The one-dimensional exponential model of H₅⁺

Four electrons on a continuous line repel by w(r) = exp(−r/3), in atomic units. Fixed nuclei of charges 1, 1, 1, 1 and 1 at x = −5, −2.5, 0, 2.5 and 5 attract each with v(x) = −exp(−|x + 5|/3) − exp(−|x + 2.5|/3) − exp(−|x|/3) − exp(−|x − 2.5|/3) − exp(−|x − 5|/3). E is the lowest singlet, and E′ the lowest triplet. Nuclear repulsion is not included.

Bounds, including those on v, orbital energies and Onsager's cost, are rounded outwards (lower ones down, upper ones up). Gaps and the percentage recovered come from the printed numbers.

Cutting the line at ±13 with Neumann conditions can only lower E, and v ≥ −0.121 outside. With one, two, three or four electrons out there, their repulsion dropped and the rest bounded as below, the energy is at least −4.733 − 0.121 = −4.854, −3.582 − 2 × 0.121 = −3.824, −2.018 − 3 × 0.121 = −2.381 or −4 × 0.121 = −0.484. So a lower bound for |x| < 13 holds on the whole line, up to −4.854.

At the nuclei, v(0) = −exp(−5/3) − exp(−5/6) − 1 − exp(−5/6) − exp(−5/3) = −2.247, v(2.5) = −exp(−2.5) − exp(−5/3) − exp(−5/6) − 1 − exp(−5/6) = −2.140 and v(5) = −exp(−10/3) − exp(−2.5) − exp(−5/3) − exp(−5/6) − 1 = −1.741. Inside the cuts, orbitals 1 to 6 have energies of at least −2.018, −1.826, −1.624, −1.394, −1.205, −0.932. Dropping w gives E ≥ −2 × 2.018 − 2 × 1.826 = −7.688.

Onsager: w is positive definite, so the four electrons with countercharges 0.6, 0.8, 0.7, 0.8 and 0.6 at −5, −2.5, 0, 2.5 and 5 have energy ≥ 0, self-terms included. In place of their repulsion, v becomes −0.4 exp(−|x + 5|/3) − 0.2 exp(−|x + 2.5|/3) − 0.3 exp(−|x|/3) − 0.2 exp(−|x − 2.5|/3) − 0.4 exp(−|x − 5|/3), at a cost of ½(4 + 0.6² + 0.8² + 0.7² + 0.8² + 0.6²)w(0) + 2.08w(2.5) + 1.48w(5) + 0.96w(7.5) + 0.36w(10) ≤ 4.521. The new levels inside the cuts give E ≥ −2 × 0.537 − 2 × 0.455 − 4.521 = −6.505, recovering 55% of w's effect (about 2.15).

A preliminary trial state gives E ≤ −5.53. Bazley's inequality w ≥ P[P(w + c)⁻¹P]⁻¹P − c holds for any projection P and shift c > 0. If P keeps the orbital products with energy under the cutoff −5.53 + 6c, all others stay at or above −5.53, and a finite matrix gives the bound. Projected singly, the pairs in the orbitals (1,1,2,2), even or odd under exchange, would trade means for harmonic means:
pair | number | ⟨w⟩ | 1/⟨1/(w + 0.02)⟩ − 0.02
(1,1) even | 1 | 0.597 | 0.490
(1,2) odd | 3 | 0.469 − 0.132 ≈ 0.337 | 0.268
(1,2) even | 1 | 0.469 + 0.132 ≈ 0.601 | 0.499
(2,2) even | 1 | 0.456 | 0.273
First order is about −7.688 + 0.597 + 3 × 0.337 + 0.601 + 0.456 ≈ −5.023. The cutoff −5.41 keeps 171 singlets and gives −5.538. The best trial state's main configurations in the first eight orbitals have these uncertified weights.
orbitals | energy | in that matrix's lowest state | in the best trial state
(1,1,2,2) | −2 × 2.018 − 2 × 1.826 = −7.688 | 0.2940 | 0.2907
(1,1,2,4) | −2 × 2.018 − 1.826 − 1.394 = −7.256 | 0.2270 | 0.2271
(1,2,2,3) | −2.018 − 2 × 1.826 − 1.624 = −7.294 | 0.2045 | 0.2023
(1,2,3,4) | −2.018 − 1.826 − 1.624 − 1.394 = −6.862 | 0.0590 | 0.0589
(1,2,2,5) | −2.018 − 2 × 1.826 − 1.205 = −6.875 | 0.0400 | 0.0402
(1,1,3,3) | −2 × 2.018 − 2 × 1.624 = −7.284 | 0.0359 | 0.0362
(1,1,2,6) | −2 × 2.018 − 1.826 − 0.932 = −6.794 | 0.0260 | 0.0264
all others | – | 0.1136 | 0.1182

Rayleigh–Ritz with walls at ±13 gives upper bounds, and gaps are relative to w's effect, 2.15.
c | cutoff | Neumann states | lower | upper | gap | time
0.02 | −5.41 | 171 | −5.5380 | −5.5343 | 0.17% | 0.28 s
0.15 | −4.63 | 483 | −5.5368 | −5.5351 | 0.079% | 0.60 s
0.3 | −3.73 | 1226 | −5.53622 | −5.53523 | 0.046% | 2.1 s
With fewer states, Neumann cuts at ±7 give −5.577 inside but only −5.640 outside, and walls there give −5.499. Neumann cuts at ±9 give −5.538 inside and −5.192 outside, and walls there give −5.534. Altogether −5.53622 ≤ E ≤ −5.53523.

The same method encloses the other state.
state | bound without w (inside the cuts) | main orbitals and weight | lower | upper | minus E
lowest triplet | −7.486 | (1,1,2,3), 36% | −5.4692 | −5.4679 | [0.06603, 0.06832]

Moving the five nuclei gives:
spacings | nuclear repulsion | that plus E | E′ − E
1.5, 1.5, 1.5, 1.5 | 4w(1.5) + 3w(3) + 2w(4.5) + w(6) = 4.1114 | [−2.9789, −2.9768] | [0.1847, 0.1892]
2, 2, 2, 2 | 4w(2) + 3w(4) + 2w(6) + w(8) = 3.1846 | [−3.0454, −3.0434] | [0.1116, 0.1156]
2.5, 2.5, 2.5, 2.5 | 4w(2.5) + 3w(5) + 2w(7.5) + w(10) = 2.504864 | [−3.03136, −3.03036] | [0.06603, 0.06832]
3, 3, 3, 3 | 4w(3) + 3w(6) + 2w(9) + w(12) = 1.9954 | [−2.9894, −2.9882] | [0.0372, 0.0397]
4, 4, 4, 4 | 4w(4) + 3w(8) + 2w(12) + w(16) = 1.3043 | [−2.8904, −2.8893] | [0.0098, 0.0123]
So along this path the total has a local minimum between (1.5, 1.5, 1.5, 1.5) and (2.5, 2.5, 2.5, 2.5).